The one-dimensional soft-Coulomb model of [He–He–H]⁺

Four electrons on a continuous line repel by w(r) = 1/√(r² + 2.25), in atomic units. Fixed nuclei of charges 2, 2 and 1 at x = −2, 0.5 and 2 attract each with v(x) = −2/√((x + 2)² + 2.25) − 2/√((x − 0.5)² + 2.25) − 1/√((x − 2)² + 2.25). E is the lowest singlet, and E′ the second singlet. Nuclear repulsion is not included.

Bounds, including those on v and orbital energies, are rounded outwards (lower ones down, upper ones up). Gaps come from the printed numbers.

Cutting the line at ±17 with Neumann conditions can only lower E, and v ≥ −0.300 outside. With one, two, three or four electrons out there, their repulsion dropped and the rest bounded as below, the energy is at least −5.165 − 0.300 = −5.465, −4.043 − 2 × 0.300 = −4.643, −2.269 − 3 × 0.300 = −3.169 or −4 × 0.300 = −1.200. So a lower bound for |x| < 17 holds on the whole line, up to −5.465.

At the nuclei, v(−2) = −4/3 − 2/√8.5 − 1/√18.25 = −2.253, v(0.5) = −2/√8.5 − 4/3 − 1/√4.5 = −2.491 and v(2) = −2/√18.25 − 2/√4.5 − 2/3 = −2.078. Inside the cuts, orbitals 1 to 5 have energies of at least −2.269, −1.884, −1.480, −1.140, −0.885. Dropping w gives E ≥ −2 × 2.269 − 2 × 1.884 = −8.306.

A preliminary trial state gives E ≤ −5.89. Bazley's inequality w ≥ P[P(w + c)⁻¹P]⁻¹P − c holds for any projection P and shift c > 0. If P keeps the orbital products with energy under the cutoff −5.89 + 6c, all others stay at or above −5.89, and a finite matrix gives the bound. Projected singly, the pairs in the orbitals (1,1,2,2), even or odd under exchange, would trade means for harmonic means:
pair | number | ⟨w⟩ | 1/⟨1/(w + 0.05)⟩ − 0.05
(1,1) even | 1 | 0.516 | 0.482
(1,2) odd | 3 | 0.440 − 0.078 ≈ 0.362 | 0.335
(1,2) even | 1 | 0.440 + 0.078 ≈ 0.518 | 0.484
(2,2) even | 1 | 0.425 | 0.361
First order is about −8.306 + 0.516 + 3 × 0.362 + 0.518 + 0.425 ≈ −5.761. The cutoff −5.59 keeps 141 singlets and gives −5.904. The best trial state's main configurations in the first eight orbitals have these uncertified weights.
orbitals | energy | in that matrix's lowest state | in the best trial state
(1,1,2,2) | −2 × 2.269 − 2 × 1.884 = −8.306 | 0.8115 | 0.8094
(1,1,2,4) | −2 × 2.269 − 1.884 − 1.140 = −7.562 | 0.1017 | 0.1028
(1,2,2,3) | −2.269 − 2 × 1.884 − 1.480 = −7.517 | 0.0715 | 0.0717
(1,1,3,3) | −2 × 2.269 − 2 × 1.480 = −7.498 | 0.0109 | 0.0111
(1,2,3,4) | −2.269 − 1.884 − 1.480 − 1.140 = −6.773 | 0.0012 | 0.0012
(1,1,4,4) | −2 × 2.269 − 2 × 1.140 = −6.818 | 0.0007 | 0.0008
(1,1,3,5) | −2 × 2.269 − 1.480 − 0.885 = −6.903 | 0.0004 | 0.0004
all others | – | 0.0021 | 0.0026

Rayleigh–Ritz with walls at ±17 gives upper bounds, and gaps are relative to w's effect, 2.41.
c | cutoff | Neumann states | lower | upper | gap | time
0.05 | −5.59 | 141 | −5.9038 | −5.8999 | 0.16% | 0.48 s
0.15 | −4.99 | 344 | −5.9018 | −5.9003 | 0.062% | 0.67 s
0.3 | −4.09 | 1038 | −5.90093 | −5.90043 | 0.021% | 2.1 s
So −5.90093 ≤ E ≤ −5.90043. Removing electrons in turn (the least spin is lowest, by Lieb–Mattis) leaves [He–He–H]²⁺ in [−5.16498, −5.16468], costing 0.73545 to 0.73625, then [He–He–H]³⁺ in [−4.04227, −4.04226], costing 1.12241 to 1.12272, then [He–He–H]⁴⁺ in [−2.26873, −2.26872], costing 1.77353 to 1.77355.

The same method encloses the other state.
state | bound without w (inside the cuts) | main orbitals and weight | lower | upper | minus E
second singlet | −7.902 | (1,1,2,3), 64% | −5.56330 | −5.56286 | [0.33713, 0.33807]

Moving the three nuclei gives:
spacings | nuclear repulsion | that plus E | E′ − E
1.5, 0.5 | 2w(0.5) + 4w(1.5) + 2w(2) = 3.9505 | [−2.5484, −2.5468] | [0.3582, 0.3614]
2, 1 | 2w(1) + 4w(2) + 2w(3) = 3.3057 | [−2.9045, −2.9032] | [0.3552, 0.3577]
2.5, 1.5 | 2w(1.5) + 4w(2.5) + 2w(4) = 2.782962 | [−3.11797, −3.11746] | [0.33713, 0.33807]
3, 2 | 2w(2) + 4w(3) + 2w(5) = 2.3757 | [−3.22451, −3.22367] | [0.30287, 0.30501]
4, 3 | 2w(3) + 4w(4) + 2w(7) = 1.8120 | [−3.2653, −3.2642] | [0.2115, 0.2145]
The total falls at each step outwards.